Eight pairs in 16 evenly spaced levels, with constant pairing

A grain has 16 twofold levels at ε₁, …, ε₁₆ = 0, 1, …, 15. With b_i† creating a pair in level i and n_i = b_i†b_i = 0 or 1, H = Σ 2ε_i n_i − Σ G_ij b_i†b_j, where G_ij = 0.8 for all i and j. Bound the lowest energy E of 16 electrons that are all paired (12,870 states).

Bounds are rounded outwards (lower ones down, upper ones up). Gaps come from the printed numbers.

The best single filling of eight levels gives E ≤ 56 − 6.4 = 49.6. Second-order perturbation theory lowers that by 0.8²/2 + 0.8²/4 + 0.8²/4 + 0.8²/6 + … (64 terms) ≈ 3.394, to 46.206, which the bounds below show to be over E. ⟨H⟩ is linear in the positive matrix P_ij = ⟨b_i†b_j⟩ of trace 8, and a single pair's energies are ≥ −3.81, 0.96, 3.11, 5.21, …, so E ≥ 8·(−3.81) = −30.48. Yang's cap of 8·9/16 = 9/2 on P's eigenvalues gives E ≥ (9/2)·(−3.81) + (7/2)·0.96 ≥ −13.79.

Projected BCS gives E ≤ 37.116 and diagonalization gives E ≤ 37.018, a gain of 12.582 on the single filling, and gaps are shares of that. Minimizing ⟨H⟩ under more and more conditions that every state obeys (⪰ 0 marks a Gram matrix) gives lower bounds:
(1) P ⪰ 0, ⟨n_i⟩ ≤ 1 and Σ⟨n_i⟩ = 8 (136 moments, 50 ms): E ≥ −19.314, gap 448%. This optimum has |P(1,2)| = 1.00, above √((1 − ⟨n₁⟩)(1 − ⟨n₂⟩)) = √((1 − 1.00)(1 − 1.00)), which (2) forbids.
(2) Holes, ⟨b_i b_j†⟩ ⪰ 0 (136 moments, 50 ms): E ≥ 16.789, gap 161%.
(3) Positive density matrices for all 120 sets of two levels (256 moments, 0.3 s): E ≥ 16.789, no gain to these digits.
(4) ⟨n_i n_j⟩ ⪰ 0 and Σ_j ⟨n_i n_j⟩ = 8⟨n_i⟩ (256 moments, 0.3 s): E ≥ 36.557, gap 3.7%.
(5) The 32 matrices ⟨m b_i†b_j + (1 − m) b_j b_i†⟩ ⪰ 0, with m = n_k or 1 − n_k and i, j ≠ k (256 moments, 0.5 s): E ≥ 36.557, no gain to these digits.
(6) Both halves of (5) separately, with Σ_(k≠i,j) ⟨n_k b_i†b_j⟩ = 7 P_ij for i ≠ j (1,936 moments, 4 s): E ≥ 36.569, gap 3.6%.
At (5), dropping (2) gives 36.448, (3) gives 18.889 and (4) gives 29.458.

Some of the moments at some of these optima (uncertified), beside the trial states':
optimum | (1) | (2) | (4) | projected BCS | diagonalization
⟨n₁⟩ | 1.00 | 0.70 | 0.92 | 0.92 | 0.92
⟨n₅⟩ | 1.00 | 0.50 | 0.81 | 0.80 | 0.81
⟨n₆⟩ | 0.80 | 0.50 | 0.76 | 0.74 | 0.75
⟨n₇⟩ | 0.54 | 0.50 | 0.68 | 0.66 | 0.67
⟨n₈⟩ | 0.39 | 0.50 | 0.57 | 0.56 | 0.56
⟨n₉⟩ | 0.29 | 0.50 | 0.43 | 0.44 | 0.44
⟨n₁₀⟩ | 0.23 | 0.50 | 0.32 | 0.34 | 0.33
⟨n₁₁⟩ | 0.19 | 0.50 | 0.24 | 0.26 | 0.25
⟨n₁₂⟩ | 0.15 | 0.50 | 0.19 | 0.20 | 0.19
⟨n₁₆⟩ | 0.08 | 0.30 | 0.08 | 0.08 | 0.08
P(8,1) | 0.62 | 0.39 | 0.13 | 0.15 | 0.14
P(8,7) | 0.46 | 0.50 | 0.26 | 0.26 | 0.26
P(8,9) | 0.34 | 0.50 | 0.33 | 0.28 | 0.28
P(8,10) | 0.30 | 0.50 | 0.29 | 0.26 | 0.27
P(8,16) | 0.18 | 0.39 | 0.13 | 0.15 | 0.15
P's top eigenvalue | 8.00 | 7.41 | 3.03 | 3.03 | 3.02

So E is 36.569 to 37.018, with the lower bound from step (6), whose own certificate isn't printed. Other sectors are bounded by separate runs of step (6) and of the trial states. With levels 8 and 9 blocked by single electrons (energy 7 + 8) and seven pairs in the rest, the total is 45.736 to 46.085. Breaking that pair changes the energy by 8.718 to 9.516, against 1 without interaction. With levels 7 and 9 blocked by single electrons (energy 6 + 8) and seven pairs in the rest, the total is 46.154 to 46.510. Breaking that pair changes the energy by 9.136 to 9.941, against 2 without interaction.